Three different atoms in a one-dimensional trap

Atoms A, B and C of masses 4, 1 and 4 move on a continuous line, each in a harmonic trap with ħ = ω = 1. Pairs repel by gδ(x − x′), with g(AB) = 3, g(AC) = 2 and g(BC) = 1. E is the third level of even parity of the internal motion, without the centre of mass's ½.

Bounds are rounded outwards (lower ones down, upper ones up). Gaps come from the printed numbers.

In mass-scaled coordinates this is a plane oscillator, where a pair of reduced mass μ makes a δ line of strength γ = g√μ: 3√(4/5) = 2.6833 for AB, 2√2 = 2.8284 for AC and 1√(4/5) = 0.89443 for BC. Each ordering fills a wedge of angle φ, with cos²φ = (4/5) × 2/4² = 1/10 (71.57°) for BAC, cos²φ = (4/5) × (4/5)/1² = 16/25 (36.87°) for ABC and cos²φ = 2 × (4/5)/4² = 1/10 (71.57°) for ACB. Free levels are 1, 3, 3, 3, 5, 5, 5, 5, …, and hard cores on all three pairs give 3 + 180°/71.57° in BAC, so 3 ≤ E ≤ 5.516.

In the free states with (2, 0), (1, 1) and (0, 2) quanta along and across AB, √π V = 2.6833 × [[1, 0, 0], [0, 0, 0], [0, 0, 1/2]] + 2.8284 × [[83/200, −0.1485, 27/200], [−0.1485, 27/100, 0.3606], [27/200, 0.3606, 163/200]] + 0.89443 × [[0.4744, −0.3123, 0.3456], [−0.3123, 0.6912, −0.0272], [0.3456, −0.0272, 0.3344]] ≈ [[4.281, −0.699, 0.691], [−0.699, 1.382, 0.996], [0.691, 0.996, 3.946]], with eigenvalues 0.811, 3.971 and 4.826, so first order estimates 3 + 3.971/√π = 5.240.

Weinstein weakens each line by letting it act on only n Hermite modes. With G their free resolvent, each negative eigenvalue of 1/γ + G(ε) is a level lifted above ε. Take ε = 3.37 and the mode exp(−x²/2), which leaves 2.87 for the motion across. On one line G = Γ(−1.185)/2Γ(−0.685) = −0.6309. Between lines √π G = Σⱼ C(2j, j) 4⁻ʲ cos²ʲφ/(2j + 1 − ε):
AB and AC: −1/2.37 − (1/20)/0.37 + (3/800)/1.63 + (1/3200)/3.63 + 2.73×10⁻⁵/5.63 + …, so the whole series gives G = −0.3129
AB and BC: −1/2.37 − (8/25)/0.37 + (96/625)/1.63 + (256/3125)/3.63 + 0.0459/5.63 + …, so G = −0.6517
AC and BC: −1/2.37 − (1/20)/0.37 + (3/800)/1.63 + (1/3200)/3.63 + 2.73×10⁻⁵/5.63 + …, so G = −0.3129.
On AB, AC and BC, 1/γ + G = [[0.3727 − 0.6309, −0.3129, −0.6517], [−0.3129, 0.3536 − 0.6309, −0.3129], [−0.6517, −0.3129, 1.1180 − 0.6309]], with eigenvalues −0.923, −0.0032 and 0.878. Of four free levels under 3.37, two can stay, so E ≥ 3.37. At 3.42, [[−0.157, −0.299, −0.587], [−0.299, −0.176, −0.299], [−0.587, −0.299, 0.588]] lifts one of four, too few.

Rayleigh–Ritz with polynomials in each wedge's polar coordinates gives upper bounds. Gaps are relative to the shift from 3, about 1.19.
n | trial functions | lower | upper | gap | time
1 | hard cores | 3.37 | 5.52 | 181% | 90 ms
2 | 19 | 4.12 | 4.30 | 15% | 0.12 s
4 | 61 | 4.1846 | 4.1858 | 0.10% | 0.16 s
8 | 127 | 4.18550 | 4.18575 | 0.021% | 0.26 s
16 | 271 | 4.185676 | 4.185743 | 0.0056% | 0.48 s
32 | 433 | 4.185722 | 4.185743 | 0.0018% | 0.95 s
So 4.185722 ≤ E ≤ 4.185743. Eight modes give 3.763 without AB (whose trial ⟨V⟩ is 0.243), 3.690 without AC (whose trial ⟨V⟩ is 0.159) and 3.932 without BC (whose trial ⟨V⟩ is 0.231).

The same methods enclose the other low levels of this symmetry.
level | free | bounds (lower at n = 8) | all cores hard
lowest | 1 | [2.5765, 2.5780] | 1 + 180°/71.57° ≈ 3.515 in BAC
second | 3 | [3.259678, 3.259700] | 1 + 180°/71.57° ≈ 3.515 in ACB
fourth | 3 | [4.4422, 4.4465] | 3 + 180°/71.57° ≈ 5.515 in ACB
fifth | 5 | [5.233965, 5.234015] | 1 + 180°/36.87° ≈ 5.882 in ABC
sixth | 5 | [5.554350, 5.554370] | 1 + 360°/71.57° ≈ 6.030 in BAC

Scaling all couplings:
g(AB), g(AC), g(BC) | lower at n = 16 | upper
0.3, 0.2, 0.1 | 3.2069643 | 3.2069645
1.5, 1, 0.5 | 3.778548 | 3.778568
6, 4, 2 | 4.64286 | 4.64299
30, 20, 10 | 5.36371 | 5.36396